Charge transfer with five strictly correlated electrons on 10 sites of a simple cubic lattice

A finite lattice model has five electrons, at most one per site. The sites are A (2,0,0), B (1,0,1), C (2,0,1), D (0,0,2), E (1,0,2), F (6,0,0), G (6,1,0), H (6,0,1), J (6,1,1), K (6,1,2). The softened Coulomb pair energy 120/√(r² + 1) is rounded to w = 85, 69, 54, 49, 40, 29, 28, 28, 26, 24, 23, 23, 22, 22, 19, 19, 19, 19 at squared distances r² = 1, 2, 4, 5, 8, 16, 17, 18, 21, 25, 26, 27, 29, 30, 37, 38, 40, 41. For 0 ≤ x ≤ 0.8 the mean occupations are ρ = A 0.6, B 0.2 + x, C 1 − x, D x, E 0.4, F 0.5, G 0.8 − x, H 0.8 − x, J 0.5, K 0.2 + x. A plan is a mixture of configurations (lists of occupied sites) with these means, and V(x) is the least mean repulsion of any plan.

The pair energies are
   B  C  D  E  F  G  H  J  K
A 69 85 40 49 29 28 28 28 26
B    85 69 85 23 23 24 23 23
C       49 69 28 28 29 28 28
D          85 19 19 19 19 19
E             22 22 23 23 23
F                85 85 69 49
G                   69 85 54
H                      85 69
J                         85

Lower bounds. For a potential u on the sites, let c be the least of repulsion minus summed u over the 252 configurations. Averaging over a plan gives V(x) ≥ c + Σ u_i ρ_i(x), a line of slope u_B + u_D + u_K − u_C − u_G − u_H. Each u below is optimal at the stated x, and a configuration that attains c is in brackets.
1. At x = 0, u = (68, 54, 89, 0, 36, 98, 98, 100, 99, 48) has c = 394 − 355 = 39 (ACDGH) and Σuρ = 421.5 − 185x, so V ≥ 460.5 − 185x.
2. At x = 0.8, u = (9, 65, 36, 28, 61, 0, 4, 18, 36, 16) has c = 401 − 154 = 247 (ABDJK) and Σuρ = 117.6 + 51x, so V ≥ 364.6 + 51x.
3. Lines 1 and 2 cross at x ≈ 0.41, where u = (32, 50, 56, 0, 32, 22, 26, 38, 51, 29) has c = 388 − 155 = 233 (ABDFJ) and Σuρ = 191.5 − 41x, so V ≥ 424.5 − 41x.
4. Lines 1 and 3 cross at x = 0.25, where u = (41, 54, 64, 0, 36, 66, 66, 72, 72, 25) has c = 420 − 269 = 151 (ABEFJ) and Σuρ = 298.2 − 123x, so V ≥ 449.2 − 123x.
5. Lines 2 and 3 cross at x ≈ 0.65, where u = (10, 37, 36, 0, 32, 2, 6, 20, 37, 17) has c = 366 − 66 = 300 (ABDFK) and Σuρ = 105.9 − 8x, so V ≥ 405.9 − 8x.
6. Lines 1 and 4 cross at x ≈ 0.18, where u = (66, 54, 89, 0, 36, 91, 91, 97, 97, 50) has c = 394 − 343 = 51 (ACDFJ) and Σuρ = 408.2 − 173x, so V ≥ 459.2 − 173x.
7. Lines 3 and 4 cross at x ≈ 0.30, where u = (33, 50, 56, 0, 32, 23, 27, 39, 52, 30) has c = 388 − 158 = 230 (ABDFJ) and Σuρ = 194.9 − 42x, so V ≥ 424.9 − 42x.
8. Lines 3 and 5 cross at x ≈ 0.56, where u = (29, 49, 55, 0, 32, 14, 18, 34, 49, 31) has c = 366 − 123 = 243 (ABDFK) and Σuρ = 174.3 − 27x, so V ≥ 417.3 − 27x.
9. Lines 1 and 6 cross at x ≈ 0.11, where u = (68, 54, 89, 0, 36, 95, 95, 99, 99, 50) has c = 394 − 351 = 43 (ACDFJ) and Σuρ = 417.2 − 179x, so V ≥ 460.2 − 179x.
10. Lines 3 and 8 cross at x ≈ 0.51, where u = (29, 49, 55, 0, 32, 17, 21, 35, 49, 29) has c = 366 − 124 = 242 (ABDFK) and Σuρ = 178.6 − 33x, so V ≥ 420.6 − 33x.
11. Lines 3 and 10 cross at x ≈ 0.49, where u = (31, 49, 55, 0, 32, 21, 25, 37, 51, 29) has c = 388 − 152 = 236 (ABDFJ) and Σuρ = 187.6 − 39x, so V ≥ 423.6 − 39x.

Upper bounds. At both ends, and wherever the highest line changes, a plan attains it:
x = 0: 0.3 ACGHJ + 0.2 ACEGH + 0.2 BCFHJ + 0.1 ACFGK + 0.1 CEFGH + 0.1 CEFGK costs 0.3·493 + 0.2·430 + 0.2·479 + 0.1·440 + 0.1·460 + 0.1·408 = 460.5.
Lines 1 and 9, x = 0.3/6 = 0.05: 0.25 ACGHJ + 0.25 BCFHJ + 0.2 ACEGH + 0.15 CEFGK + 0.05 ACDGH + 0.05 ACFGK + 0.05 AEFGK costs 0.25·493 + 0.25·479 + 0.2·430 + 0.15·408 + 0.05·394 + 0.05·440 + 0.05·387 = 451.25.
Lines 9 and 6, x = 1/6: 0.2 ACEFJ + 1/6 AEGHK + 2/15 ACDGH + 2/15 BCFHJ + 2/15 BCGHJ + 0.1 BCFGK + 1/15 ACGHK + 1/30 ACDFJ + 1/30 CEFGK costs 0.2·430 + (1/6)·391 + (2/15)·394 + (2/15)·479 + (2/15)·479 + 0.1·426 + (1/15)·444 + (1/30)·394 + (1/30)·408 = 12911/30.
Lines 6 and 4, x = 10/50 = 0.2: 0.2 ACEFJ + 0.2 AEGHK + 0.1 ACDFJ + 0.1 ACDGH + 0.1 BCFGK + 0.1 BCFHJ + 0.1 BCGHJ + 0.1 BCGHK costs 0.2·430 + 0.2·391 + 0.1·394 + 0.1·394 + 0.1·426 + 0.1·479 + 0.1·479 + 0.1·432 = 424.6.
Lines 4 and 7, x = 24.3/81 = 0.3: 0.3 ACDFJ + 0.3 BCGHK + 0.2 ABEFJ + 0.1 AEGHK + 0.1 CEGHK costs 0.3·394 + 0.3·432 + 0.2·420 + 0.1·391 + 0.1·414 = 412.3.
Lines 7 and 3, x = 0.4: 0.2 ABEFJ + 0.2 CEGHK + 0.1 ABDFJ + 0.1 ABDHJ + 0.1 ACDFK + 0.1 ACDGK + 0.1 BCFJK + 0.1 BCGHK costs 0.2·420 + 0.2·414 + 0.1·388 + 0.1·404 + 0.1·372 + 0.1·376 + 0.1·441 + 0.1·432 = 408.1.
Lines 3 and 11, x = 0.9/2 = 0.45: 0.2 CEGHK + 0.15 ABDHJ + 0.15 ABEFJ + 0.15 ACDFK + 0.15 BCFJK + 0.1 ABDGK + 0.05 ABEGK + 0.05 BCDFJ costs 0.2·414 + 0.15·404 + 0.15·420 + 0.15·372 + 0.15·441 + 0.1·370 + 0.05·402 + 0.05·412 = 406.05.
Lines 11 and 10, x = 3/6 = 0.5: 0.2 ABDHJ + 0.2 ABEGK + 0.1 ABDFK + 0.1 ACDFK + 0.1 BCDFJ + 0.1 BCFJK + 0.1 CEFJK + 0.1 CEGHK costs 0.2·404 + 0.2·402 + 0.1·366 + 0.1·372 + 0.1·412 + 0.1·441 + 0.1·424 + 0.1·414 = 404.1.
Lines 10 and 8, x = 3.3/6 = 0.55: 0.2 ABDFK + 0.2 ABEGK + 0.2 CEFJK + 0.15 BCDHJ + 0.1 ABDHJ + 0.05 ABDGK + 0.05 ACDFK + 0.05 BCFJK costs 0.2·366 + 0.2·402 + 0.2·424 + 0.15·430 + 0.1·404 + 0.05·370 + 0.05·372 + 0.05·441 = 402.45.
Lines 8 and 5, x = 11.4/19 = 0.6: 0.3 ABDFK + 0.2 ABEGK + 0.2 BCDHJ + 0.2 CEFJK + 0.1 ABDJK costs 0.3·366 + 0.2·402 + 0.2·430 + 0.2·424 + 0.1·401 = 401.1.
Lines 5 and 2, x = 41.3/59 = 0.7: 0.3 ABDJK + 0.2 ABEFK + 0.2 BCDFK + 0.1 ADEGK + 0.1 BCDHJ + 0.1 BEFJK costs 0.3·401 + 0.2·398 + 0.2·392 + 0.1·365 + 0.1·430 + 0.1·425 = 400.3.
x = 0.8: 0.4 ABDJK + 0.2 ABEFK + 0.2 BDEFK + 0.1 BCDFK + 0.1 BCDJK costs 0.4·401 + 0.2·398 + 0.2·417 + 0.1·392 + 0.1·428 = 405.4.
Mixing neighbouring plans attains it in between, so V is exact throughout. Its greatest sag below its end-to-end chord is 27.54, and relative to that the largest gap was 82% with 2 lines, 15% with 3, 10% with 4, 3.2% with 5, 2.5% with 6 or 7, 1.3% with 8, 0.78% with 9 and 0.27% with 10.

At a kink two potentials are optimal, so their difference stops a combination of counts n from fluctuating:
x | slope | in every optimal plan
0.05 | −185 → −179 | 2n(K) − n(H) − 3n(FG) = −4, and also n(FGH) = 2
1/6 | −179 → −173 | 2n(FG) + n(AHJ) = 4
0.2 | −173 → −123 | n(BDE) = 1
0.3 | −123 → −42 | 13n(K) + 8n(D) + 4n(BE) − 12n(J) − 25n(H) − 31n(G) − 35n(F) = −39, and also n(FG) = 1
0.4 | −42 → −41 | n(BCDE) = 2
0.45 | −41 → −39 | n(DEJK) = 2
0.5 | −39 → −33 | 2n(FG) + n(AHJ) = 3
0.55 | −33 → −27 | 2n(K) − n(H) − 3n(FG) = −1, and also n(FGH) = 1
0.6 | −27 → −8 | 12n(DE) − 2n(HK) − 7n(AC) = 3, and also n(AC) = 1
0.7 | −8 → 51 | 31n(E) + 30n(BD) + 2n(C) + n(AJK) = 63, and also n(BDE) = 2
For any bias b between −123 and −42, V(x) − bx is least at x = 0.3.